Weighted Anderson clusters for the spin-½ Heisenberg chain of linked pentagons

Each cell n ∈ ℤ has spins aₙ, bₙ, cₙ, dₙ and fₙ of length ½ (ħ = 1), and

H = Σₙ [aₙ·bₙ + bₙ·dₙ + dₙ·fₙ + aₙ·cₙ + cₙ·fₙ + 0.75 fₙ·aₙ₊₁].

Bound the ground-state energy per cell, e, by sharing each coupling among its copies in a finite cluster, equally and then optimally.

Gaps come from the printed, rounded bounds.

If the translates of K add up to H, then e is at least K's lowest level. All bounds are verified and rounded outwards. On the consecutive sites a₁, b₁, c₁, d₁, f₁, a₂ (written a₁…a₂), equal shares give

K = a₁·b₁ + b₁·d₁ + d₁·f₁ + a₁·c₁ + c₁·f₁ + (3/4) f₁·a₂.

The sectors of K begin at −2.3313 for total spin 0 (5 multiplets), −2.033 for 1 (9), −0.596 for 2 (5) and 1.4375 for 3 (1). So e ≥ −2.332.

On a₁…b₂, equal shares give

K = (1/2) (a₁·b₁ + a₂·b₂) + b₁·d₁ + d₁·f₁ + a₁·c₁ + c₁·f₁ + (3/4) f₁·a₂.

The sectors of K begin at −2.415 for total spin ½ (14 multiplets), −1.692 for 3/2 (14), −0.606 for 5/2 (6) and 1.4375 for 7/2 (1). So e ≥ −2.415.

The lowest multiplet has ⟨a₁·b₁⟩ = 0.02 and ⟨a₂·b₂⟩ = −0.47. To first order, moving part of a positive coupling to a copy with a higher mean raises the level. Optimizing and rounding gives

K = 0.9 a₁·b₁ + 0.1 a₂·b₂ + b₁·d₁ + d₁·f₁ + a₁·c₁ + c₁·f₁ + 0.75 f₁·a₂.

The sectors of K begin at −2.323 for total spin ½, −1.943 for 3/2, −0.598 for 5/2 and 1.4375 for 7/2. So e ≥ −2.323.

Matrix-product states of bond dimension χ give e ≤ −1.863 (χ = 2), −2.068 (χ = 4), −2.098 (χ = 8) and −2.103 (χ = 16 to 48). For 13 of the 36 clusters tried, picked by their results, the table has the lower bound with equal shares, that level's total spin, and the bound with optimized shares. A gap is the distance to −2.103 as a fraction of |e| ≈ 2.103.

cluster | spins | states | equal shares | total spin | gap | optimized | gap | time
a₁…a₂ | 6 | 64 | −2.332 | 0 | 11% | −2.332 | 11% | 0.01 s
f₁…a₃ | 7 | 128 | −2.177 | ½ | 3.5% | −2.177 | 3.5% | 0.02 s
a₁…c₂ | 8 | 256 | −2.273 | 1 | 8.1% | −2.178 | 3.6% | 0.04 s
b₁…d₂ | 8 | 256 | −2.627 | 0 | 25% | −2.627 | 25% | 0.02 s
c₁…f₂ | 8 | 256 | −2.273 | 1 | 8.1% | −2.178 | 3.6% | 0.04 s
d₁…a₃ | 8 | 256 | −2.461 | 0 | 17% | −2.177 | 3.5% | 0.05 s
f₁…b₃ | 8 | 256 | −2.461 | 0 | 17% | −2.177 | 3.5% | 0.04 s
c₁…a₃ | 9 | 512 | −2.458 | ½ | 17% | −2.172 | 3.3% | 0.07 s
a₁…f₂ | 10 | 1024 | −2.290 | 0 | 8.9% | −2.157 | 2.6% | 0.1 s
a₁…a₃ | 11 | 2048 | −2.176 | ½ | 3.5% | −2.139 | 1.7% | 0.2 s
f₁…a₄ | 12 | 4096 | −2.189 | 0 | 4.1% | −2.138 | 1.7% | 0.3 s
d₁…a₄ | 13 | 8192 | −2.307 | ½ | 9.7% | −2.137 | 1.6% | 0.6 s
c₁…a₄ | 14 | 16384 | −2.280 | 1 | 8.4% | −2.130 | 1.3% | 2 s

So −2.130 ≤ e ≤ −2.103. The lower bound comes from the row c₁…a₄, by a separate certificate that is not printed. Optimized, c₁…a₃ already beats the −2.176 of eleven spins with equal shares. The cluster b₁…d₂, which cuts a₁·b₁, a₁·c₁ on the left and d₂·f₂, c₂·f₂ on the right, leaves an optimized gap of 0.524, which is 7.1 times the 0.074 of d₁…a₃, which cuts b₁·d₁, c₁·f₁ on the left and a₃·b₃, a₃·c₃ on the right. On a₁…a₃ optimizing gains 0.037. With the rest kept equal, reweighting aₙ·bₙ, bₙ·dₙ, dₙ·fₙ, aₙ·cₙ and cₙ·fₙ alone recovers 47% of the unrounded gain; fₙ·aₙ₊₁ alone, 12% (separate gains need not add up).

On c₁…a₄, the rounded shares below, listed from left to right, prove e ≥ −2.131. This cluster's −2.130 in the table above uses the shares before rounding. At the optimum, some state of the lowest level gives all copies of a term one mean. The means are uncertified.

term | copies' means at equal shares | new shares | common mean at the optimum | trial state
aₙ·bₙ | −0.16, −0.20 | 0.47, 0.53 | −0.151 | −0.150
bₙ·dₙ | −0.69, −0.68 | 0.48, 0.52 | −0.669 | −0.675
dₙ·fₙ | −0.48, −0.10, −0.12 | 0.02, 0.56, 0.42 | −0.159 | −0.150
aₙ·cₙ | −0.62, −0.59 | 0.48, 0.52 | −0.426 | −0.417
cₙ·fₙ | −0.48, −0.25, −0.19 | 0.06, 0.58, 0.36 | −0.415 | −0.417
fₙ·aₙ₊₁ | −0.16, −0.28, −0.67 | 0.18, 0.5, 0.07 | −0.415 | −0.394

Periodic rings have the uncertified energies per cell −2.1500 for 2 cells (below [−2.130, −2.103]) and −2.0820 for 3 (above).

With coupling J on fₙ·aₙ₊₁, the cluster a₁…b₂ has these rounded best shares. The upper bounds use χ ≤ 16.

J | equal-share bound | shares of aₙ·bₙ | e ≥ | e ≤
0.375 | −2.288 | 1, 0 | −2.090 | −1.969
1.125 | −2.613 | 0.75, 0.25 | −2.571 | −2.263
1.5 | −2.845 | 0.75, 0.25 | −2.825 | −2.446
2.25 | −3.352 | 0.6, 0.4 | −3.348 | −2.865